Free energy of the hard-core lattice gas on a three-dimensional net with coordination 4 and 8

The infinite net has sites A, B and C in each cell (x,y,z). The bonds are A–A(0,1,0), A–B, A–B(−1,0,0), A–C, A–C(−1,0,0), A–C(0,0,−1), A–C(0,−1,−1), B–C, B–C(0,−1,0), C–C(0,1,0) and their translates, where a bare letter means cell 0. Each site holds n = 0 or 1 particles. The Boltzmann weight has a factor (1 − nᵢnⱼ) for each bond and (2/3)^nᵢ for each site. Z sums these weights on a box of N sites with free boundaries. Bound p = lim (ln Z)/N, which is −βf per site.

Bounds are rounded outwards (lower ones down, upper ones up). Gaps and percentages come from the printed numbers.

Give the states 0, 1 independent probabilities (1, 0) on A and C; (3/5, 2/5) on B, which breaks no exclusion. By Gibbs–Bogoliubov, p is at least any state's entropy plus its mean log weight, here 0.2243 + (2/15) ln(2/3), so p ≥ 0.1702.

Order the sites by z, then y, then x, then letter, and write the weight as a product of one factor W per site, which depends on that site and on a few earlier ones, its shield. Summing over the last site turns its W into a number R(shield), and so on backwards, so each site multiplies Z by between min R and max R. Moving a positive factor from some sites in one W to their translates in another leaves p unchanged, and can make R more even. Each site is numbered 0, and its shield 1, 2, … is the first k of its list, but always includes those before the semicolon, with which it interacts.
A: C(−1,0,0), B(−1,0,0), A(0,−1,0), C(0,0,−1), C(0,−1,−1); C(0,−1,0), C(0,1,−1), C(1,0,−1), A(1,−1,0), C(1,−1,−1), C(0,2,−1), C(1,1,−1)
B: A, C(0,−1,0); C(1,0,−1), A(1,−1,0), C(1,−1,−1), C(1,−1,0), C(1,1,−1), C(0,1,−1), C(2,0,−1), C(0,0,−1), A(2,−1,0), C(2,−1,−1)
C: B, A, C(0,−1,0); C(1,0,−1), A(1,−1,0), C(1,−1,−1), C(1,1,−1), C(0,1,−1), C(1,−1,0), C(0,0,−1), C(0,−2,0), C(−1,0,0)
States that break an exclusion within the shield cannot occur, and are left out.

With nothing moved, only the sites that interact with site 0 matter.
A: With the exclusion already obeyed on 1–2, 3–5 and 4–5, W = (1 − n₀n₁)(1 − n₀n₂)(1 − n₀n₃)(1 − n₀n₄)(1 − n₀n₅) · (2/3)^n₀, so R(00000) = 1 + 2/3 = 5/3, and otherwise R = 1.
B: W = (1 − n₀n₁)(1 − n₀n₂) · (2/3)^n₀, so R(00) = 1 + 2/3 = 5/3, R(01) = R(10) = R(11) = 1.
C: With the exclusion already obeyed on 1–2 and 1–3, W = (1 − n₀n₁)(1 − n₀n₂)(1 − n₀n₃) · (2/3)^n₀, so R(000) = 1 + 2/3 = 5/3, and otherwise R = 1.
Hence 1 × 1 × 1 ≤ e^(3p) ≤ 5/3 × 5/3 × 5/3, and 0.000 ≤ p ≤ 0.511.

At k = 2, move factors from 3 of A to 0 of A; 1 of B to 0 of A; 2 of B to 0 of C; 2 of C to 0 of A; 1 of C to 0 of B and 3 of C to 0 of C.
A: With the exclusion already obeyed on 1–2, 3–5 and 4–5, W = (1 − n₀n₁)(1 − n₀n₂)(1 − n₀n₃)(1 − n₀n₄)(1 − n₀n₅) · (2/3)^n₀ · (3/4)^(n₀ − n₃) · (5/6)^(2n₀), so R(00000) = 1 + 25/72 = 97/72, R(00100) = R(00110) = R(01100) = R(01110) = R(10100) = R(10110) = 4/3, and otherwise R = 1.
B: W = (1 − n₀n₁)(1 − n₀n₂) · (2/3)^(2n₀) · (6/5)^(n₁ + n₂), so R(00) = 1 + 4/9 = 13/9, R(01) = R(10) = 6/5, R(11) = 36/25.
C: With the exclusion already obeyed on 1–2 and 1–3, W = (1 − n₀n₁)(1 − n₀n₂)(1 − n₀n₃) · (2/3)^(n₀ − n₁) · (5/6)^(2n₀ − n₂ − n₃), so R(000) = 1 + 25/54 = 79/54, R(001) = R(010) = 6/5, R(011) = 36/25, R(100) = 3/2.
Hence 1 × 6/5 × 6/5 ≤ e^(3p) ≤ 97/72 × 13/9 × 3/2, and 0.121 ≤ p ≤ 0.358.

Next, arbitrary moved factors are optimized for each side separately, the lower one by a local search. The upper bound is then the Markov entropy decomposition, which replaces the entropy per site by that of a site given its shield. Gaps are relative to Δ ≈ 0.278, the midpoint of the best bounds.
k | shield states | p ≥ | p ≤ | gap/Δ | time
2 | 24 | 0.263 | 0.326 | 23% | 0.2 s
3 | 28 | 0.263 | 0.326 | 23% | 0.2 s
4 | 37 | 0.263 | 0.316 | 19% | 0.2 s
5 | 47 | 0.265 | 0.316 | 18% | 0.2 s
6 | 73 | 0.266 | 0.287 | 7.6% | 0.3 s
8 | 238 | 0.269 | 0.283 | 5.0% | 0.6 s
10 | 549 | 0.2741 | 0.2819 | 2.8% | 0.9 s
12 | 1,351 | 0.2749 | 0.2807 | 2.1% | 2 s

Adding C(0,−1,0) for A, C(1,−1,0) for B and C(1,−1,−1) for C at k = 6 divides the gap by 2.4, while adding C(1,0,−1) for B at k = 3 doesn't change it to the digits shown. The Bethe approximation, 0.2835, lies 1.0% of Δ above the best upper bound. At k = 10, the upper bound is 0.511 with nothing moved, 0.3253 with one-site factors, 0.2844 with pairs and 0.2819 with triples, as with all factors.

The local distribution that attains the k = 12 upper bound has, uncertified, ⟨nᵢ⟩ = 0.163, against 0.133 in the product state. With the weight (2/3)^(nᵢ) changed to w^(nᵢ), the bounds on p are these.
w | product state ≥ | k = 10 ≥ | k = 10 ≤
1/3 | 0.095 | 0.1808 | 0.1835
1/2 | 0.135 | 0.2323 | 0.2374
3/5 | 0.156 | 0.2582 | 0.2650
2/3 | 0.170 | 0.2741 | 0.2819
3/4 | 0.186 | 0.2924 | 0.3016
4/5 | 0.195 | 0.3028 | 0.3128
7/8 | 0.209 | 0.317 | 0.329